The curvature of the energy in N for the spin-1/2 XXZ model on a graph of five sites and five bonds

The bonds ⟨ij⟩ are 1–2, 1–3, 2–4, 3–4, 4–5. H = Σ J [SᵢˣSⱼˣ + SᵢʸSⱼʸ + Δ SᵢᶻSⱼᶻ], in the sector whose total Sᶻ is N below its maximum. With E(N) the lowest eigenvalue, is G = E(N + 1) + E(N − 1) − 2E(N) positive?
  N = 2; J = 4; Δ = 3

Bounds are rounded outwards (lower ones down, upper ones up). Percentages come from the rounded numbers as printed.

Take N = 1. Turn sites 1 and 4 by π about z, which reverses the sign of the transverse terms (Marshall). No off-diagonal element is positive, so by Perron–Frobenius some ground state is nonnegative and has every symmetry. Up to the site permutation (2 3), the amplitudes (with their weights) are ψ₁ on ↓↑↑↑↑ (1), ψ₂ on ↑↓↑↑↑ (2), ψ₃ on ↑↑↑↓↑ (1), ψ₄ on ↑↑↑↑↓ (1). The weight w counts the configurations that share an amplitude. H is symmetric for the squared norm Σ wψ², and ⟨H⟩ = Σ wψ(Hψ)/Σ wψ². On the amplitudes, H acts as
  (Hψ)₁ = 3ψ₁ − 4ψ₂
  (Hψ)₂ = −2ψ₁ + 3ψ₂ − 2ψ₃
  (Hψ)₃ = −4ψ₂ − 3ψ₃ − 2ψ₄
  (Hψ)₄ = −2ψ₃ + 9ψ₄
For any positive ψ, the lowest level is a weighted average of the entry-by-entry ratios Hψ/ψ, as the overlap of ψ with that nonnegative ground state shows. So the least ratio is a lower bound (Barta), while ⟨H⟩ is an upper bound. ψ = (7, 12, 38, 6) gives Hψ = (−27, −54, −174, −22), with ratios of about −3.86, −4.5, −4.58, −3.67. The least gives E(1) ≥ −87/19 ≥ −4.5790, and ⟨H⟩ = (−189 − 1296 − 6612 − 132)/(49 + 288 + 1444 + 36) = −8229/1817 ≤ −4.5288.

Take N = 2. The amplitudes (with their weights) are ψ₁ on ↓↓↑↑↑ (2), ψ₂ on ↓↑↑↓↑ (1), ψ₃ on ↓↑↑↑↓ (1), ψ₄ on ↑↓↓↑↑ (1), ψ₅ on ↑↓↑↓↑ (2), ψ₆ on ↑↓↑↑↓ (2), ψ₇ on ↑↑↑↓↓ (1). Now
  (Hψ)₁ = 3ψ₁ − 2ψ₂ − 2ψ₄
  (Hψ)₂ = −4ψ₁ − 15ψ₂ − 2ψ₃ − 4ψ₅
  (Hψ)₃ = −2ψ₂ − 3ψ₃ − 4ψ₆
  (Hψ)₄ = −4ψ₁ − 9ψ₄ − 4ψ₅
  (Hψ)₅ = −2ψ₂ − 2ψ₄ − 3ψ₅ − 2ψ₆
  (Hψ)₆ = −2ψ₃ − 2ψ₅ − 3ψ₆ − 2ψ₇
  (Hψ)₇ = −4ψ₆ + 3ψ₇
ψ = (4, 32, 6, 6, 6, 2, 1) gives Hψ = (−64, −532, −90, −94, −98, −32, −5), with ratios of about −16, −16.625, −15, −15.67, −16.33, −16, −5. The least gives E(2) ≥ −133/8 = −16.625, and ⟨H⟩ = (−512 − 17024 − 540 − 564 − 1176 − 128 − 5)/(32 + 1024 + 36 + 36 + 72 + 8 + 1) ≤ −16.5004.

Take N = 3. The amplitudes (with their weights) are ψ₁ on ↓↓↓↑↑ (1), ψ₂ on ↓↓↑↓↑ (2), ψ₃ on ↓↓↑↑↓ (2), ψ₄ on ↓↑↑↓↓ (1), ψ₅ on ↑↓↓↓↑ (1), ψ₆ on ↑↓↓↑↓ (1), ψ₇ on ↑↓↑↓↓ (2). Now
  (Hψ)₁ = 3ψ₁ − 4ψ₂
  (Hψ)₂ = −2ψ₁ − 3ψ₂ − 2ψ₃ − 2ψ₅
  (Hψ)₃ = −2ψ₂ − 3ψ₃ − 2ψ₄ − 2ψ₆
  (Hψ)₄ = −4ψ₃ − 9ψ₄ − 4ψ₇
  (Hψ)₅ = −4ψ₂ − 3ψ₅ − 2ψ₆
  (Hψ)₆ = −4ψ₃ − 2ψ₅ − 15ψ₆ − 4ψ₇
  (Hψ)₇ = −2ψ₄ − 2ψ₆ + 3ψ₇
ψ = (1, 2, 6, 6, 6, 32, 4) gives Hψ = (−5, −32, −98, −94, −90, −532, −64), with ratios of about −5, −16, −16.33, −15.67, −15, −16.625, −16. The least gives E(3) ≥ −133/8 = −16.625, and ⟨H⟩ = (−5 − 128 − 1176 − 564 − 540 − 17024 − 512)/(1 + 8 + 72 + 36 + 36 + 1024 + 32) ≤ −16.5004.

Hence G ≥ −16.625 − 4.579 − 2·(−16.5004) = 11.7968 and G ≤ −16.5004 − 4.5288 − 2·(−16.625) = 12.2208, a range of 3.5% of the uncertified numerical value 11.986. So G > 0, and at any chemical potential μ strictly between −11.9214 and −0.1246, E − μN is lower at N = 2 than at 1 or 3.